Two-electron density-matrix bounds for 3-borylcyclopropene (C₃H₅B) with B–H5 at 2.3 Å, (8e, 9o)

The model geometry is Cs, with these bond lengths in Å: C1–C2 1.28; C1–C3, C2–C3 1.54; B–C3 1.53; C1–H1, C2–H2 1.06; C3–H3 1.09; B–H4 1.17; B–H5 1.17. Angles: C1–C3–B 121°, H3–C3–B 119°, H4–B–C3 120°, H5–B–C3 120°, H1–C1–C3 141°. Dihedrals: H1–C1–C3–B 75°, C1–C3–B–H4 about −151°, H5–B–C3–C1 about 29°, H3–C3–B–H4 0°. From there B–H5 is set to 2.3 Å, the pieces moving rigidly. H is the Coulomb Hamiltonian of 8 electrons in the 9 natural orbitals of a ¹A′ CASSCF/6-31G solution, with 10 inner orbitals (7 a′, 3 a″) kept full. This finite model is defined by its integrals in double precision, and its lower bounds say nothing about the continuum.

Orbitals (Cs labels; main atomic weights):
1 (a′): σ(B–C3); C3 2p 44%, B 2p 23%, B 2s 17%
2 (a′): σ(B–H4); H4 1s 49%, B 2p 28%
3 (a′): mixed; C1/C2 2p 97%
4 (a′): σ(B–H5); H5 1s 55%, B 2p 32%
5 (a′): σ*(B–H5); H5 1s 44%, B 2p 38%
6 (a″): mixed; C1/C2 2p 100%
7 (a′): σ*(B–H4); H4 1s 50%, B 2p 32%
8 (a′): σ*(B–C3); B 2p 35%, C3 2p 23%, C3 2s 18%
9 (a″): B 2p

The determinant Φ with occupations |222200000⟩ lies at −140.8586 hartree. E is H's lowest singlet eigenvalue, in millihartree (mEh) from there, and −E will be called the correlation energy. How closely does each positivity condition bound E, and what does it forbid?

Energy bounds are rounded outwards (lower ones down, upper ones up). The gaps and percentages that follow come from the printed numbers, and are rounded down where marked ≥.

⟨H⟩ is linear in the one- and two-electron density matrices (the moments), so its minimum under conditions that every state obeys is a lower bound, here certified in interval arithmetic. The minimizing moments are called the optimum. With annihilators a, occupations n = a†a and their total N, ⟨B†B⟩ ≥ 0 for any linear combination B of monomials aa (D), a†a† (Q) or a†a (G). For aaa (T1) or a†aa (T2), the three-electron terms cancel in ⟨B†B + BB†⟩ ≥ 0. The moments are spin-invariant, and obey the sum rules ⟨X(N − 8)⟩ = ⟨XS_z⟩ = 0 for X = 1 or a†a. So the 8 electrons form 10 singlet and 18 triplet pairs, and the 10 holes 15 and 30. The 990 distinct moments fill blocks of these sizes.
operators | A′ | A″
D, Q, spin 0 | 31 | 14
D, Q, spin 1 | 22 | 14
G, spin 0 | 53 | 28
G, spin 1 | 53 | 28
T1, spin 1/2 | 140 | 100
T1, spin 3/2 | 42 | 42
T2, spin 1/2 | 427 | 302
T2, spin 3/2 | 182 | 142

H couples Φ by V = 155 mEh to a function with occupations |222020000⟩ that lies Δ = 400 above it, so those two alone reach about Δ/2 − √(V² + Δ²/4) = −53. Full CI (2,744 ¹A′ functions) gives a state Ψ with the leading weights |222200000⟩ 0.838, |222020000⟩ 0.095, |220202000⟩ 0.041, |202200200⟩ 0.0056, |220022000⟩ 0.0047, |022200020⟩ 0.0041 and occupations 1.984, 1.979, 1.906, 1.792, 0.208, 0.093, 0.017, 0.013, 0.008. Ψ proves E ≤ −117.7661 and is numerically exact, so a lower bound's gap to that is its own slack. Among cheaper upper bounds, CISD (127 functions) gives −107.0, CISDT (543 functions) gives −107.8 and CISDTQ (1,421 functions) gives −117.43.

In the ladder, Pauli caps each spin orbital at one electron. An eigenvalue is the least value of a condition's mean square over B with coefficients of norm 1, and the last column has those below −10⁻⁵ of the next two conditions, at each optimum.
conditions | E ≥ | gap | gap over −E | seconds | eigenvalues
D | −3141 | 3023.2339 | 2567% | 0.4 | Q −3.0, G −12
D+Pauli | −2544 | 2426.2339 | 2060% | 0.4 | Q −1.0, G −6.0
DQ | −704 | 586.2339 | 498% | 0.4 | G −2.0, T1 −0.50
DG | −131.14 | 13.3739 | 11% | 0.6 | Q −0.039, T1 −0.041
DQG | −128.24 | 10.4739 | 8.9% | 0.6 | T1 −0.0078, T2 −0.018
DQG+T1 | −121.71 | 3.9439 | 3.3% | 1.4 | T2 −0.010
DQG+T2 | −117.9582 | 0.1921 | 0.16% | 12 | T1 −0.00006
DQG+T1+T2 | −117.9474 | 0.1813 | 0.15% | 14 | –

D alone lets orbital 2 [σ(B–H4)] hold 3.86 electrons, and Pauli closes 20% of the D gap.

The D+Pauli optimum violates Q, for example on orbital 3 [mixed]. For B = a†₃↑a†₃↓, B†B = (1−n₃↑)(1−n₃↓) = 1 − n₃↑ − n₃↓ + n₃↑n₃↓ has the mean 0.046 in Ψ, but −0.996 in that optimum. In all, Q closes 76% of the D+Pauli gap. Imposing this inequality alone gives E ≥ −2259, or 15% of the gain from Q.

The DQ optimum violates G, for example on orbitals 3 [mixed] and 9 [B 2p]. For B = a†₃↑a₉↓, B†B = (1−n₃↑)n₉↓ = n₉↓ − n₃↑n₉↓ has the rounded mean 0.000 in Ψ, but −0.709 in that optimum. In all, G closes 98% of the DQ gap. Imposing this inequality alone gives E ≥ −699, or 0.9% of the gain from G. All of G on these 2 orbitals gives E ≥ −699, or 0.9% of that gain.

The DG optimum violates Q, for example on orbitals 2 [σ(B–H4)], 4 [σ(B–H5)] and 5 [σ*(B–H5)]. Take B₁ = a†₂↑a†₂↓ and B₂ = a†₄↑a†₅↓.
rounded mean of | Ψ | DG
B₁†B₁ = (1−n₂↑)(1−n₂↓) = 1 − n₂↑ − n₂↓ + n₂↑n₂↓ | 0.009 | 0.012
B₂†B₂ = (1−n₄↑)(1−n₅↓) = 1 − n₄↑ − n₅↓ + n₄↑n₅↓ | 0.002 | 0.006
B₁†B₂ = a₂↓a₂↑a†₄↑a†₅↓ = a†₄↑a†₅↓a₂↓a₂↑ | 0.000 | −0.015
In the last column the cross term's size exceeds the Cauchy–Schwarz limit √(0.012×0.006) = 0.008. For B = B₁ + B₂, ⟨B†B⟩ = 0.012 + 0.006 − 2×0.015 = −0.012, against 0.011 in Ψ. In all, Q closes 22% of the DG gap. Imposing this 2×2 block alone gives E ≥ −131.11, or 1.0% of the gain from Q. All of Q on these 3 orbitals gives E ≥ −130.85, or 10% of that gain.

The DQG optimum violates T1, for example on orbitals 3 [mixed], 4 [σ(B–H5)] and 6 [mixed]. For B = a₆↑a₄↑a₃↑ (braces are anticommutators), {B†, B} = n₃↑n₄↑n₆↑ + (1−n₃↑)(1−n₄↑)(1−n₆↑) = 1 − n₃↑ − n₄↑ − n₆↑ + n₃↑n₄↑ + n₃↑n₆↑ + n₄↑n₆↑ has the rounded mean 0.000 in Ψ, but −0.004 in that optimum. In all, T1 closes 62% of the DQG gap. Imposing this inequality alone gives E ≥ −128.10, or 2.1% of the gain from T1. All of T1 on these 3 orbitals gives E ≥ −128.09, or 2.3% of that gain.

The DQG optimum violates T2, for example on orbitals 3 [mixed], 5 [σ*(B–H5)] and 6 [mixed]. For B = a†₅↓a₆↑a₃↑, {B†, B} = n₃↑(1−n₅↓)n₆↑ + (1−n₃↑)n₅↓(1−n₆↑) = n₅↓ − n₃↑n₅↓ + n₃↑n₆↑ − n₅↓n₆↑ has the rounded mean 0.000 in Ψ, but −0.003 in that optimum. In all, T2 closes 98% of the DQG gap. Imposing this inequality alone gives E ≥ −128.16, or 0.8% of the gain from T2. All of T2 on these 3 orbitals gives E ≥ −128.15, or 0.9% of that gain.

The DQG+T1 optimum violates T2, for example on orbitals 3 [mixed], 4 [σ(B–H5)] and 5 [σ*(B–H5)]. Take B₁ = a†₄↓a₅↓a₅↑, B₂ = n₃↑a₄↑, B₃ = n₄↓a₄↑ and B₄ = n₅↑a₄↑, with {B₁†, B₂} = 0.
rounded mean of | Ψ | DQG+T1
{B₁†, B₁} = (1−n₄↓)n₅↑n₅↓ + n₄↓(1−n₅↑)(1−n₅↓) = n₄↓ − n₄↓n₅↑ − n₄↓n₅↓ + n₅↑n₅↓ | 0.9952 | 0.9916
{B₂†, B₂} = n₃↑n₄↑ + n₃↑(1−n₄↑) | 0.9531 | 0.9518
{B₃†, B₃} = n₄↑n₄↓ + (1−n₄↑)n₄↓ | 0.8960 | 0.8929
{B₄†, B₄} = n₄↑n₅↑ + (1−n₄↑)n₅↑ | 0.1038 | 0.1065
{B₁†, B₃} = a†₅↑a†₅↓a₄↓a†₄↓a₄↓a₄↑ = a†₅↑a†₅↓a₄↓a₄↑ | −0.3011 | −0.3017
{B₁†, B₄} = a†₅↑a₅↑a₄↑a†₅↑a†₅↓a₄↓ = −a†₅↑a†₅↓a₄↓a₄↑ | 0.3011 | 0.3017
{B₂†, B₃} = n₃↑n₄↑n₄↓ + n₃↑(1−n₄↑)n₄↓ = n₃↑n₄↓ | 0.8543 | 0.8644
{B₂†, B₄} = n₃↑n₄↑n₅↑ + n₃↑(1−n₄↑)n₅↑ = n₃↑n₅↑ | 0.0988 | 0.0867
{B₃†, B₄} = n₄↑n₄↓n₅↑ + (1−n₄↑)n₄↓n₅↑ = n₄↓n₅↑ | 0.0016 | 0.0022
For B = 3B₁ − 3B₂ + 4B₃ − 6B₄, the last column gives ⟨B†B + BB†⟩ = 9×0.9916 + 9×0.9518 + 16×0.8929 + 36×0.1065 − 24×0.3017 − 36×0.3017 − 24×0.8644 + 36×0.0867 − 48×0.0022 = −0.2210, against 0.5183 in Ψ. In all, T2 closes 95% of the DQG+T1 gap. Imposing this 4×4 block alone gains next to nothing. All of T2 on these 3 orbitals gains next to nothing.

The optima's moments, here and above, are uncertified. In this selection, n with no arrow counts both spins.
rounded mean of | Ψ | DQG+T1+T2 | DQG+T1 | DQG | DQ
n₁ | 1.984 | 1.984 | 1.981 | 1.978 | 1.383
n₂ | 1.979 | 1.979 | 1.976 | 1.973 | 1.416
n₃ | 1.906 | 1.906 | 1.904 | 1.902 | 1.000
n₄ | 1.792 | 1.792 | 1.786 | 1.784 | 0.995
n₅ | 0.208 | 0.208 | 0.213 | 0.210 | 0.963
n₆ | 0.093 | 0.094 | 0.096 | 0.094 | 1.000
n₇ | 0.017 | 0.017 | 0.018 | 0.022 | 0.245
n₈ | 0.013 | 0.013 | 0.014 | 0.018 | 0.364
n₉ | 0.008 | 0.008 | 0.013 | 0.019 | 0.635
a†₅↑a†₅↓a₄↓a₄↑ | −0.301 | −0.301 | −0.302 | −0.302 | −0.030
a†₆↑a†₆↓a₃↓a₃↑ | −0.210 | −0.210 | −0.209 | −0.209 | 0.000
a†₇↑a†₇↓a₂↓a₂↑ | −0.081 | −0.081 | −0.083 | −0.087 | −0.100

So −117.9474 ≤ E ≤ −117.7661. CISD provably holds at least 107.0/128.24 ≥ 83.4% of the correlation energy by DQG, and 107.0/117.9474 ≥ 90.7% by DQG+T1+T2.